Boundary terms in a cluster bound for the attractive Hubbard model on the pyrochlore lattice at n = 1

Spin-½ electrons move on an infinite three-dimensional lattice with sites A, B, C and D in each cell. Each cell's bonds, with the far end's cell offset in brackets, are A–B, A–C, A–D, B–C, B–D, C–D, B–A(1,0,0), C–A(0,1,0), D–A(0,0,1), B–D(1,0,−1), B–C(1,−1,0), C–D(0,1,−1). Each site has six bonds.

  H = −Σ_bonds t T_ij + Σ_sites U d_i,

with T_ij = Σ_σ (c†_iσ c_jσ + h.c.), n_i = n_i↑ + n_i↓ and d_i = n_i↑ n_i↓. Here t = 1 and U = −4. There is n = 1 electron per site, and e is the ground-state energy per site.

Take the cluster A000 B000 C000 D000 A001, with sites numbered 1 to 5 in that order. Sites are named by position, so B100 is site B of cell (1,0,0). Which equalities between the means of equivalent operators raise its lower bound on e most, once the weights of H's own terms are optimized?

Bounds are rounded outwards (lower ones down, upper ones up). Gaps and percentages come from the printed numbers.

Averaging a ground state over the lattice's symmetries keeps its energy and gives equivalent terms equal means. All sites are equivalent. So if a cluster operator h has the same total coefficient, for each type of term, as one cell of H − μ Σ n_i, then 4e − 4μ = ⟨h⟩, which is at least the lowest level λ of h over all sectors of particle number and Sᶻ. Each bound has its own best μ, and a cluster's means refer to a mixture of the lowest states of h with the right density. The cluster has the bonds 12 13 14 23 24 34 45. Equal weights give
  h = −(12/7)(T_12 + T_13 + T_14 + T_23 + T_24 + T_34 + T_45) − 3.2(d_1 + d_2 + d_3 + d_4 + d_5) − μ[0.8(n_1 + n_2 + n_3 + n_4 + n_5)],
and e ≥ −3.9495 at μ ≈ −0.33. The largest sector has 100 states. Some of the means that should agree are (uncertified)
  d_1 0.313, d_2 0.313, d_4 0.156, d_5 0.734;
  T_12 0.773, T_14 0.742, T_23 0.773, T_24 0.742, T_45 1.255;
  n_1 0.885, n_2 0.885, n_4 0.670, n_5 1.674.
The optimized weights, at μ = −0.56, round to
  h = −4.94(T_12 + T_13 + T_23)/3 − 6.59(T_14 + T_24 + T_34)/3 − 0.47 T_45 − 6.45(d_1 + d_2 + d_3)/3 − 9.71 d_4 + 0.16 d_5 − 0.96(n_1 + n_2 + n_3)/3 + 3.25 n_4 − 0.05 n_5.
With 0, 1, 2, … electrons the lowest levels are about 0.00, −5.31, −11.70, −11.811, −11.848, −11.853, −11.856, −11.815, −11.79, −11.68, −11.52. The proved minimum gives e ≥ [−11.8565 − 0.56 × 4]/4 ≥ −3.5242. A separate certificate, not shown, has less rounded coefficients, and its own minimum over all particle numbers gives −3.5231.

Upper bounds come from trial states. Uncorrelated sites, filled at random so as to minimize just the on-site terms, have energy −2. A BCS state (on-site pair amplitudes up to 0.30) gives e ≤ −3.1077. Separate rods holding 17/24 of the bonds, in matrix-product states of bond dimension 50, give e ≤ −2.8397. A gap is the distance from a lower bound to −3.1077, relative to the energy −2 + 3.1077 = 1.1077 gained over the uncorrelated sites.

If operators F and G are equivalent in the lattice, a multiple of F − G may be added to h, and the best one forces ⟨F⟩ = ⟨G⟩. Below, operators are averaged over the permutations generated by (2 3). We write P_ij = c†_i↑ c†_i↓ c_j↓ c_j↑ + h.c., X_ij = Σ_σ (c†_iσ c_jσ + h.c.) n_i,−σ, Y_ij = Σ_σ (c†_iσ c_jσ + h.c.)(n_i,−σ − n_j,−σ)² and R_kij = c†_k↑ c†_k↓ (c_i↓ c_j↑ + c_j↓ c_i↑) + h.c. For the five types of operator whose means disagree most, among simple ones on up to three orbitals, imposing just the most violated relation gives
  R_145 − R_514, with mean 0.264: e ≥ −3.5106;
  R_245 − R_524, with mean 0.264: e ≥ −3.5061;
  n_5 T_14 − n_1 T_45, with mean 0.203: e ≥ −3.5200;
  n_5 T_24 − n_2 T_45, with mean 0.203: e ≥ −3.5178;
  X_45 − X_12, with mean 0.184: e ≥ −3.4672.
Each step below makes such trials and keeps the best, reoptimizing all coefficients. An arrow is a translation, and ~ another symmetry.
step | F | G | their sites | ⟨F⟩, ⟨G⟩ before | both after | lower bound | its rise as a share of the starting gap
1 | X_45 | X_12 | D000 A001 ~ A000 B000 | 0.370, 0.186 | 0.237 | −3.4672 | 13%
2 | X_54 | X_23 | A001 D000 ~ B000 C000 | 0.413, 0.171 | 0.269 | −3.4502 | 4.1%
3 | P_14 | P_23 | A000 D000 ~ B000 C000 | 0.325, 0.147 | 0.300 | −3.4454 | 1.2%
4 | d_2 T_13 | d_4 T_12 | B000 A000 C000 ~ D000 A000 B000 | 0.349, 0.218 | 0.264 | −3.4411 | 1.0%
5 | X_12 | X_14 | A000 B000 ~ A000 D000 | 0.261, 0.169 | 0.236 | −3.4333 | 1.9%
6 | Y_23 | Y_45 | B000 C000 ~ D000 A001 | 0.556, 0.415 | 0.448 | −3.4278 | 1.3%
7 | n_1 d_2 | n_5 d_4 | A000 B000 ~ A001 D000 | 0.369, 0.201 | 0.289 | −3.4236 | 1.0%
8 | Y_12 | Y_23 | A000 B000 ~ B000 C000 | 0.552, 0.454 | 0.504 | −3.4168 | 1.6%
9 | X_52 | X_25 | A001 B000 ~ B000 A001 | 0.022, −0.091 | −0.050 | −3.4147 | 0.5%

At step 2 the largest mismatch, 0.360 between n_2 n_3 and n_4 n_5, would have gained 0.0029, against 0.0170 for the one kept.

Optimizing the weights of H's terms imposes 10 relations and gives −3.5231. Whole families, with S_i the spin at i and S_ij = ½ c†_i σ c_j + h.c. (σ being the Pauli matrices), add to that:
family | more relations | lower bound | share of that gap closed
+ X_ij | 10 | −3.4162 | 26%
+ S_i·S_j | 4 | −3.4917 | 7.6%
+ R_kij | 8 | −3.4977 | 6.1%
+ n_k S_i·S_j | 8 | −3.5102 | 3.1%
+ S_k·S_ij | 8 | −3.5106 | 3.0%
+ d_k S_i·S_j | 8 | −3.5127 | 2.5%
+ n_k T_ij | 8 | −3.5137 | 2.3%
+ d_k T_ij | 8 | −3.5145 | 2.1%
+ n_i d_j | 10 | −3.5149 | 2.0%
+ d_i d_j | 4 | −3.5178 | 1.3%
+ Y_ij | 4 | −3.5197 | 0.8%
+ n_i n_j | 4 | −3.5202 | 0.7%
+ P_ij | 4 | −3.5203 | 0.7%
+ the families on up to two orbitals together | 40 | −3.3906 | 32%
+ the families on up to three orbitals together | 90 | −3.3861 | 33%
The first eight families' largest mismatches at the optimized weights are X_45 0.370 against X_12 0.186; S_4·S_5 −0.025 against S_1·S_2 −0.052; R_145 0.036 against R_514 −0.228; n_1 S_4·S_5 −0.025 against n_5 S_1·S_4 −0.056; S_4·S_12 −0.086 against S_1·S_23 −0.105; d_1 S_4·S_5 −0.009 against d_5 S_1·S_4 −0.024; n_5 T_14 0.824 against n_1 T_45 0.621; d_5 T_14 0.343 against d_1 T_45 0.232.
The family n_k n_i n_j, with two relations, gains next to nothing alone and has no row. The last row took 5 s from a warm start, and the nine chosen relations reach 79% of its gain over their starting point.

The gap 0.2784 of the best bound splits among the terms of H by the difference of their uncertified means:
term | coefficient per site | mean in the bound | in the best trial state | part of the gap
d_i | −4 | 0.3765 | 0.3395 | 0.148
T_ij | −3 | 0.6267 | 0.5833 | 0.130

Result: −3.3861 ≤ e ≤ −3.1077, a gap of 25%. The lower bound comes from adding the families on up to three orbitals together, by a separate certificate that is not shown.